Jaynes–Cummings–Hubbard model on the square lattice at filling 1/2

Each site of the infinite square lattice holds any number of photons a, and one two-level atom with lowering operator σ, so that n = a†a + σ†σ counts excitations. A site has 4 neighbours.
H = −Σ_⟨ij⟩ K_ij + Σ u_i, with K_ij = a_i†a_j + h.c. and u = −30σ†σ − 30(a†σ + σ†a).
Bound e, the lowest energy per site at mean density ⟨n⟩ = 1/2.

Bounds and percentage ranges are rounded outwards (lower ends down, upper ends up), and the tail's coefficients down. Gaps and other percentages come from the printed numbers.

Anderson's bound writes H as a sum of overlapping cluster Hamiltonians h, each at least its lowest level. A chemical potential handles the density: replacing u by v = u + 48n shifts e by 24. Each h conserves N = Σ n, so small N can be diagonalized (levels at or near the minimum are rounded down, to certified floors). For the tail of large N, h is bounded by a sum of one-site floors, since ±K_ij ≤ n_i + n_j, and a tangent to the lower polariton, −15 − √(225 + 900n), gives u ≥ −10609/292 − (900/73)n.
A bond has h = −K₁₂ + ¼(v₁ + v₂). On |σ, σ⟩, |a, σ⟩, |a, a⟩, |aσ, 0⟩, |a², 0⟩ (symmetrized) it is [9, −(15/2)√2, 0, 0, 0; −(15/2)√2, 33/2, −(15/2)√2, −1, 0; 0, −(15/2)√2, 24, 0, −2; 0, −1, 0, 33/2, −(15/2)√2; 0, 0, −2, −(15/2)√2, 24]. For N = 0…2 the lowest levels are 0, −0.4239, −0.346. For whole n the floor is (578/73)n − 9.0831 ≥ 7.7n − 9.0831 on each end, so h ≥ 7.7N − 18.1662, which is at least 4.9338 from N = 3 on. So e ≥ −24 + 2 × (−0.4239) ≥ −24.848.

Trial states bound e from above. The best Gutzwiller product of one-site states that was found has probabilities P(0), P(1), … ≈ 0.501, 0.499, <0.001, … with |⟨a⟩| = 0.29 and |⟨σ⟩| = 0.43. From its unrounded amplitudes, on-site energy −24.24117 and hopping −0.33276 give e ≤ −24.573. Products of clusters of 2 sites, holding 1/4 of the bonds, give −24.580. Those of 4 sites, holding 1/2 of the bonds, give −24.587.

In the table, a cluster's bonds first have equal weights within a class, each with its share of its ends. Then each u, n and bond gets its own weight. The chemical potential is optimized for every entry. Sectors up to the listed N are certified one by one, on symmetric states, which hold the lowest level by Perron–Frobenius. A star is all the bonds at one site. A double star is a bond and every bond that touches it. An asterisk means that the tail's floor is reached, so a higher N could do better. Gaps from the reweighted bounds to −24.587 are relative to T = 0.347, the size of the hopping energy in the cluster product.
clusters | sites | N ≤ | states in the largest sector | e ≥ (equal) | e ≥ (reweighted) | gap | seconds
bonds | 2 | 18 | 37 | −24.848 | −24.848 | 75% | 0.07
pairs of adjacent bonds | 3 | 5 | 56 | −24.696 | −24.696 | 31% | 0.2
4-rings | 4 | 6 | 99 | −24.694 | −24.694 | 31% | 0.1
stars | 5 | 8 | 465 | −24.647 | −24.647 | 17% | 0.4
two 4-rings on one bond | 6 | 9 | 8988 | −24.661 | −24.652 | 19% | 1
double stars | 8 | 14 | 165832 | −25.121* | −24.635* | 14% | 73

For the double stars, leaving the weights of n, of u or of the bonds unoptimized gives −24.644, −24.644 or −24.642. With all weights free, also making equivalent sites agree on every P(n) up to n = 4 adds nothing visible. Thus −24.635 ≤ e ≤ −24.587, and the Gutzwiller bound is too high by 4.0% to 18% of T.

With the hopping scaled by s, using reweighted stars:
s | e ≥ | Gutzwiller e ≤
1/4 | −24.358 | −24.341
1/2 | −24.450 | −24.415
3/4 | −24.546 | −24.492
5/4 | −24.753 | −24.659
3/2 | −24.864 | −24.748
2 | −25.100 | −24.941
As e is concave in s, the true hopping energy at s = 1 is at least (−25.1 + 24.587)/1 = −0.513 and at most (−24.587 + 24.358)/0.75 < −0.305.